Two protons and three neutrons in the 0g9/2 shell with a Gaussian force: bounds on the lowest T = 1/2 level

Two protons and three neutrons occupy one j = 9/2 orbit, a finite basis of 20 states, as in the simplest model of ⁸⁵Mo on a ⁸⁰Zr core. In MeV,
H = −2 n₀ − 0.77 n₁ − 0.64 n₂ − 0.81 n₃ − 0.18 n₄ − 0.76 n₅ + 0.02 n₆ − 1.01 n₇ + 0.17 n₈ − 2.84 n₉,
where n_J counts the pairs of angular momentum J = 0, …, 9 (isospin 1 for even J, 0 for odd). The pair energies come, scaled and rounded, from an attraction ∝ exp(−r²/μ²) in even partial waves, and a repulsion half as strong in odd ones, with μ = 1 in units of the oscillator length. Bound E, the lowest of the 210 levels with isospin T = 1/2 and any total spin I.

Bounds are rounded outwards (lower ones down, upper ones up), and the certificate's collected terms down. Gaps and percentages come from the printed numbers.

⟨H⟩ depends only on the mean n_J ≥ 0, so minimizing it under any conditions that every state obeys bounds E from below. There are 5·4/2 = 10 pairs, so E ≥ 10·(−2.84) = −28.4. Written as a sum over pairs, T² fixes Y = n₀ + n₂ + n₄ + n₆ + n₈ at T(T + 1)/2 + 3·5·3/8 = 6. These sum rules give −23.36, at n₀ = 6 and n₉ = 4.

The square of the rank-k multipole operator (k = 1, …, 9) can't be negative. Recoupled into pairs, it is G_k = 5 + 2 Σ R_k(J) n_J ≥ 0, with R_k(J) = −10(−1)^J{9/2 9/2 J; 9/2 9/2 k} (a 6j symbol). The isovector one (k ≥ 1) is G′_k = 15 + 2 (Σ_(J even) − 3 Σ_(J odd)) R_k(J) n_J ≥ 0. The SO(5) quasi-spin Casimir gives n₀ = [(5 − v)(21 − v)/4 + t(t + 1) − 3/4]/10 at seniority v and reduced isospin t. State counting allows (v, t) = (1, 1/2), (3, 3/2), (3, 1/2) and (5, 1/2), with n₀ = 2, 6/5, 9/10 and 0, so n₀ ≤ 2.

Of these 19 inequalities the minimum violates eight. Each step imposes the violated one that raises the bound most. Only the closest runners-up are named, and bounds come from the unrounded minima.
1. G₉ = 5 − (92378 n₀ − 75582 n₁ + 50388 n₂ − 27132 n₃ + 11628 n₄ − 3876 n₅ + 969 n₆ − 171 n₇ + 19 n₈ − n₉)/46189 is −7.00 there. Imposing G₉ ≥ 0 gives E ≥ −16.22, at n₀ ≈ 2.463, n₆ ≈ 3.537 and n₉ = 4. In its place, n₀ ≤ 2 would give −17.92, G₅ (which was −6.7) would give −19.85 and G′₁ (which was −17) would give −20.14.
2. G′₁ = 15 − (198 n₀ − 570 n₁ + 174 n₂ − 450 n₃ + 118 n₄ − 234 n₅ + 30 n₆ + 78 n₇ − 90 n₈ + 486 n₉)/99 is −10.6 there. Imposing G′₁ ≥ 0 gives E ≥ −15.76, at n₀ ≈ 3.41, n₁ ≈ 1.15, n₆ ≈ 2.59 and n₉ ≈ 2.85. In its place, G₇ (which was −1.9) would give −15.88, n₀ ≤ 2 would give −16.08 and G₅ (which was −0.45) would give −16.19.
3. Imposing n₀ ≤ 2 gives E ≥ −14.47, at n₀ = 2, n₁ ≈ 1.12, n₂ ≈ 2.59, n₈ ≈ 1.41 and n₉ ≈ 2.88. In its place, G₅ (which was −3.1) would give −14.93.
4. G₃ = 5 − (6006 n₀ + 4550 n₁ + 2093 n₂ − 555 n₃ − 2429 n₄ − 2709 n₅ − 1120 n₆ + 1568 n₇ + 2940 n₈ − 1764 n₉)/3003 is −2.2 there. Imposing G₃ ≥ 0 gives E ≥ −14.35, at n₀ = 2, n₁ ≈ 1.27, n₂ ≈ 2.56, n₃ ≈ 0.139, n₄ ≈ 1.44 and n₉ ≈ 2.59.
5. G₁ = 5 − (198 n₀ + 190 n₁ + 174 n₂ + 150 n₃ + 118 n₄ + 78 n₅ + 30 n₆ − 26 n₇ − 90 n₈ − 162 n₉)/99 is −3.6 there. Imposing G₁ ≥ 0 gives E ≥ −14.14, at n₀ = 2, n₁ ≈ 0.6435, n₂ ≈ 2.160, n₃ ≈ 0.5576, n₆ ≈ 1.135, n₈ ≈ 0.7047 and n₉ ≈ 2.799.
Now all 19 hold. For a certificate, subtract the conditions with rounded multipliers, collect terms, and give all 10 pairs the lowest coefficient:
H ≥ H − 0.04563 G₉ − 0.2396 G′₁ − 1.036 (2 − n₀) − 0.1606 G₃ − 0.06252 G₁ − 1.913 (Y − 6)
≥ 4.4682 − 1.8603 n₀ − 1.8609 n₁ − 1.8603 n₂ − 1.8609 n₃ − 1.8514 n₄ − 1.4258 n₅ − 1.8604 n₆ − 0.7540 n₇ − 1.8605 n₈ − 1.8605 n₉
≥ 4.4682 − 10·1.8609 ≥ −14.15. The unrounded certificate, which isn't printed, proves the stronger −14.14.
Leaving out one group at a time, the linear program falls to −15.88 without the G′_k, to −14.84 without the odd-rank G_k and to −14.70 without seniority, and can spare the even-rank G_k.

Trial states in this sector bound E from above. The one of seniority 1, with n_J ≈ 2.00, 0.22, 0.45, 0.51, 0.82, 0.80, 1.18, 1.09, 1.55, 1.38, gives E ≤ −10.36. The best T = 1/2 vector in 356 determinants (30 ms), with n_J ≈ 1.42, 0.56, 1.49, 0.58, 1.07, 0.32, 0.57, 0.26, 1.45, 2.28, gives E ≤ −11.61. The best vector's excess of 2.54 MeV over −14.15 comes from the certificate's terms (multiplier times value in the unrounded state), led by 0.2396·4.61 for G′₁ (43%), 1.036·0.578 for (2 − n₀) (24%), 1.1069·0.259 for n₇ (11%), 0.1606·1.53 for G₃ (10%) and 0.4351·0.322 for n₅ (6%).

For O of the form a†a†a† (T1) or a†a†a (T2), the three-body terms of O†O + OO† ≥ 0 cancel, which leaves 49 matrix conditions on the n_J, of size ≤ 10. Step 5 violates 13, above all T2 at rank 11/2 and isospin 1/2. That one implies −49 n₀ + 145 n₁ − 16 n₂ + 121 n₃ + 3 n₄ + 79 n₅ + 15 n₆ + 37 n₇ + 32 n₈ − 43 n₉ ≥ 0, where step 5 has −53, and this cut alone gives −13.49. With all 49, a minimum (uncertified) has n_J ≈ 1.97, 0.67, 1.50, 0.67, 1.17, 0.14, 0.00, 0.00, 1.37, 2.53.
conditions | E ≥ | gap | time
sum rules | −23.36 | 239% | <1 ms
linear program | −14.14 | 52% | 2 ms
+ T1 | −14.14 | 52% | 30 ms
+ T2 | −13.21 | 33% | 90 ms
Gaps to the upper bound are shares of the 4.91 MeV of binding below −6.70, the mean energy of all T = 1/2 states. So −13.21 ≤ E ≤ −11.61 MeV, with the lower bound from the T2 row, whose own certificate isn't printed.

With two protons, other numbers of neutrons and the least isospin that each allows, the two lower bounds and the upper one are:
neutrons | levels | linear program | + T1, T2 | E ≤
1 | 25 | −6.48 | −6.15 | −5.13
2 | 57 | −11.61 | −10.54 | −10.27
3 | 210 | −14.14 | −13.21 | −11.61
4 | 432 | −17.58 | −15.55 | −15.00
5 | 568 | −19.78 | −17.61 | −15.80
The second difference E(2) + E(4) − 2E(3) is therefore between −2.87 and 1.15 MeV. Its sign is left open.